Symmetry sectors of spinless fermions on an open ladder of three rungs

The bonds ⟨ij⟩ are 1–2, 1–3, 2–4, 3–4, 3–5, 4–6, 5–6. N fermions have H = Σ [V nᵢnⱼ − t(cᵢ†cⱼ + cⱼ†cᵢ)]. Enclose the lowest eigenvalue E₀, and find its symmetry, for
  (a) N = 2; t = 3 on 1–2, 3–4, 5–6 and 1 elsewhere; V = 6 on 3–4, −2 on 1–2, 5–6 and 2 elsewhere
  (b) N = 2; t = 1; V = 4
  (c) N = 2; t = 1; V = −4

Bounds are rounded outwards (lower ones down, upper ones up), and the distance from E₀ to the levels of any other sector is rounded down.

(a) Label each site by its occupation, and order the creation operators by site. A symmetry relabels them, and reordering gives a sign. Split the 15 states by their signs under the site swap (1 2)(3 4)(5 6) and the site swap (1 6)(2 5)(3 4). In a sector, the amplitudes of a few configurations fix the rest, and each row below gives Hψ at one of them.

Sector (+ +), on 101000, 100100: [[2, −6], [−6, 0]]. Each diagonal entry, less the sizes of the rest of its row, gives the start of a Gershgorin disc: −4, −6. So no level is below −6.

Sector (+ −), on 101000, 100100, 100010, 100001: [[2, −6, −1, 0], [−6, 0, 0, −1], [−2, 0, 0, −6], [0, −2, −6, 0]]. Its characteristic polynomial is x⁴ − 2x³ − 76x² + 76x + 1156. At x = −7.03 − u, it is u⁴ + 30.12u³ + 262.7054u² + 541.68…u + 3.01…, which has no zero for u ≥ 0, and at x = −7.02 it has the other sign, about −2.38. So the lowest root lies between −7.03 and −7.02.

Sector (− +), on 110000, 101000, 100100, 100010: [[−2, 0, −2, 0], [0, 2, 0, −1], [−1, 0, 0, 0], [0, −2, 0, 0]]. Gershgorin's discs start at −4, 1, −1, −2. So no level is below −4.

Sector (− −), on 110000, 101000, 100100, 100001, 001100: [[−2, 0, −2, 0, 0], [0, 2, 0, 0, 0], [−1, 0, 0, −1, −1], [0, 0, −2, 0, 0], [0, 0, −4, 0, 6]]. Gershgorin's discs start at −4, 2, −3, −2, 2. So no level is below −4.

So −7.03 ≤ E₀ ≤ −7.02, in sector (+ −). Every level of the other sectors is at least 1.02 higher. A bound from the fully symmetric sector alone would have been false.

(b) Split the 15 states by their signs under the site swap (1 2)(3 4)(5 6) and the site swap (1 6)(2 5)(3 4).

Sector (+ +), on 101000, 100100: [[4, −2], [−2, 0]]. Gershgorin's discs start at 2, −2. So no level is below −2.

Sector (+ −), on 101000, 100100, 100010, 100001: [[4, −2, −1, 0], [−2, 0, 0, −1], [−2, 0, 0, −2], [0, −2, −2, 0]]. Its polynomial is x⁴ − 4x³ − 12x² + 24x + 4. At x = −2.89 − u, it is u⁴ + 15.56u³ + 72.7926u² + 103.41…u + 0.722…, and at x = −2.88 it is about −0.30. So the lowest root lies between −2.89 and −2.88.

Sector (− +), on 110000, 101000, 100100, 100010: [[4, 0, −2, 0], [0, 4, 0, −1], [−1, 0, 0, 0], [0, −2, 0, 0]]. Gershgorin's discs start at 2, 3, −1, −2. So no level is below −2.

Sector (− −), on 110000, 101000, 100100, 100001, 001100: [[4, 0, −2, 0, 0], [0, 4, 0, 0, 0], [−1, 0, 0, −1, −1], [0, 0, −2, 0, 0], [0, 0, −4, 0, 4]]. Its polynomial is x⁵ − 12x⁴ + 40x³ + 8x² − 192x + 128 = (x − 4)²(x + 2)(x² − 6x + 4). The factor x² − 6x + 4 first vanishes at 3 − √5 ≈ 0.76. The lowest root is −2.

So −2.89 ≤ E₀ ≤ −2.88, in sector (+ −). Every level of the other sectors is at least 0.88 higher. A bound from the fully symmetric sector alone would have been false.

(c) Split the 15 states by their signs under the site swap (1 2)(3 4)(5 6) and the site swap (1 6)(2 5)(3 4).

Sector (+ +), on 101000, 100100: [[−4, −2], [−2, 0]]. Its polynomial is x² + 4x − 4. The lowest root is −2 − 2√2 ≈ −4.8284.

Sector (+ −), on 101000, 100100, 100010, 100001: [[−4, −2, −1, 0], [−2, 0, 0, −1], [−2, 0, 0, −2], [0, −2, −2, 0]]. Its polynomial is x⁴ + 4x³ − 12x² − 24x + 4. At x = −5.38 − u, it is u⁴ + 17.52u³ + 97.1064u² + 170.43…u + 0.682…, and at x = −5.37 it is about −1.01. So the lowest root lies between −5.38 and −5.37.

Sector (− +), on 110000, 101000, 100100, 100010: [[−4, 0, −2, 0], [0, −4, 0, −1], [−1, 0, 0, 0], [0, −2, 0, 0]]. Its polynomial is x⁴ + 8x³ + 12x² − 16x + 4 = (x² + 4x − 2)². The lowest root is −2 − √6 ≈ −4.4495.

Sector (− −), on 110000, 101000, 100100, 100001, 001100: [[−4, 0, −2, 0, 0], [0, −4, 0, 0, 0], [−1, 0, 0, −1, −1], [0, 0, −2, 0, 0], [0, 0, −4, 0, −4]]. Its polynomial is x⁵ + 12x⁴ + 40x³ − 8x² − 192x − 128 = (x − 2)(x + 4)²(x² + 6x + 4). The lowest root is −3 − √5 ≈ −5.2361.

So −5.38 ≤ E₀ ≤ −5.37, in sector (+ −). Every level of the other sectors is at least 0.13 higher. A bound from the fully symmetric sector alone would have been false.